A two-dimensional donor at the focus of a hard ellipse

Let r₁ and r₂ be the distances from z = −0.5 and z = 0.5 on the axis. An electron is kept to r₁ + r₂ < 3, with ψ = 0 on the boundary and H = −½∇² − 1/r₂, in effective atomic units. Enclose E, the lowest level that is even in y, in the continuum (y, z) plane.

Bounds are rounded outwards (lower ones down, upper ones up), as are the least and greatest ratios before they are added. Gaps come from the printed numbers.

Removing the wall gives E ≥ −2. The disc of radius 1 about the nucleus fits inside, so a local-energy bound in it gives E ≤ −1.349. The disc of radius 2 contains the cavity, so a local-energy bound in it gives E ≥ −1.982.

With ξ, η = (r₁ ± r₂) and ψ = f(ξ)g(η), 2r₁r₂(H − ε)ψ/ψ = α(ξ) + β(η), where
  αf = (1 − ξ²)f″ − ξf′ − (½εξ² + ξ)f,
  βg = (η² − 1)g″ + ηg′ + (½εη² − η)g.
For positive f and g that vanish at the wall, min α + min β ≥ 0 proves E ≥ ε, and max α + max β ≤ 0 proves E ≤ ε, since (H − ε)ψ/ψ then has one sign (Barta). Put ξ = 1 + 2t in f and η = 1 − 2t in g, with derivatives in t from now on. When a quotient's numerator and denominator are expanded in t^j(1 − t)^(n − j), it is a weighted mean of the ratios of their coefficients.

At ε = −2.2:
  αf = −(t + t²)f″ − (0.5 + t)f′ + (0.1 + 2.4t + 4.4t²)f, and a finite α needs f″(1) = −(3/4)f′(1),
  f = (1 − t)(19 − 24t + 20t² − 9t³ + 2t⁴) = 19 − 43t + 44t² − 29t³ + 11t⁴ − 2t⁵,
  α = (23.4 − 24.3t + 2t² + 22.5t³ + 16.6t⁴ − 34.8t⁵ + 8.8t⁶)/(19 − 24t + 20t² − 9t³ + 2t⁴),
  with ratios 23.4/19 ≈ 1.232, 116.1/90 ≈ 1.290, 231.5/185 ≈ 1.251, 255.5/211 ≈ 1.211, 204.1/140 ≈ 1.458, 92.8/51 ≈ 1.820, 14.2/8 ≈ 1.775.
  βg = −(t − t²)g″ − (0.5 − t)g′ − (2.1 − 6.4t + 4.4t²)g,
  g = 7 − 14t + 14t² − 8t³ + 2t⁴,
  β = (−7.7 + 18.2t − 33.8t² + 68t³ − 85t⁴ + 48t⁵ − 8.8t⁶)/(7 − 14t + 14t² − 8t³ + 2t⁴),
  with ratios −7.7/7 ≈ −1.100, −28/28 ≈ −1.000, −58.3/49 ≈ −1.190, −39.2/48 ≈ −0.817, −17.3/27 ≈ −0.641, −8.4/8 ≈ −1.050, −1.1/1 ≈ −1.100.
Since 1.21 − 1.19 > 0, E ≥ −2.2.

At ε = −1.3:
  αf = −(t + t²)f″ − (0.5 + t)f′ − (0.35 − 0.6t − 2.6t²)f,
  f = (1 − t)(31 − 28t + 19t² − 8t³ + 2t⁴) = 31 − 59t + 47t² − 27t³ + 10t⁴ − 2t⁵,
  α = (18.65 − 24.1t + 19.15t² + 6.4t³ − 6.1t⁴ − 19.6t⁵ + 5.2t⁶)/(31 − 28t + 19t² − 8t³ + 2t⁴),
  with ratios 18.65/31 ≈ 0.602, 87.8/158 ≈ 0.556, 178.4/344 ≈ 0.519, 215/408 ≈ 0.527, 166.75/277 ≈ 0.602, 55.4/102 ≈ 0.543, −0.4/16 ≈ −0.025.
  βg = −(t − t²)g″ − (0.5 − t)g′ − (1.65 − 4.6t + 2.6t²)g,
  g = 7 − 13t + 11t² − 5t³ + t⁴,
  β = (−5.05 + 7.65t − 14.65t² + 33.65t³ − 37.25t⁴ + 17.6t⁵ − 2.6t⁶)/(7 − 13t + 11t² − 5t³ + t⁴),
  with ratios −5.05/7 ≈ −0.721, −22.65/29 ≈ −0.781, −52.15/51 ≈ −1.023, −49.45/49 ≈ −1.009, −23.45/27 ≈ −0.869, −6.6/8 ≈ −0.825, −0.65/1 ≈ −0.650.
Since 0.61 − 0.65 < 0, E ≤ −1.3.

Polynomials fitted to flatten α and β do better, and are checked exactly. Numerical solutions guide the fits and each ε. The ranges are taken at ε ≈ E, and gaps are relative to the free level's binding 2. Degrees 2 and 3 gave no enclosure.
degree | range of α | range of β | lower | upper | relative gap | seconds
4 | 0.19 | 0.021 | −2.11 | −1.46 | 0.33 | 0.2
6 | 0.0023 | 2.2e-4 | −1.7532 | −1.7471 | 0.0031 | 0.1
8 | 1.3e-5 | 1.1e-6 | −1.750316 | −1.750282 | 1.7e-5 | 0.2
11 | 1.8e-9 | 1.5e-10 | −1.7502990221 | −1.7502990173 | 2.4e-9 | 0.2
α and β approach the separation constants 0.9191 and −0.9191 (uncertified).

Varying the wall's ξ:
wall's ξ | lower | upper
2.4 | −1.2248 | −1.2247
3 | −1.7503 | −1.7502
3.8 | −1.9400 | −1.9399
4.6 | −1.9854 | −1.9853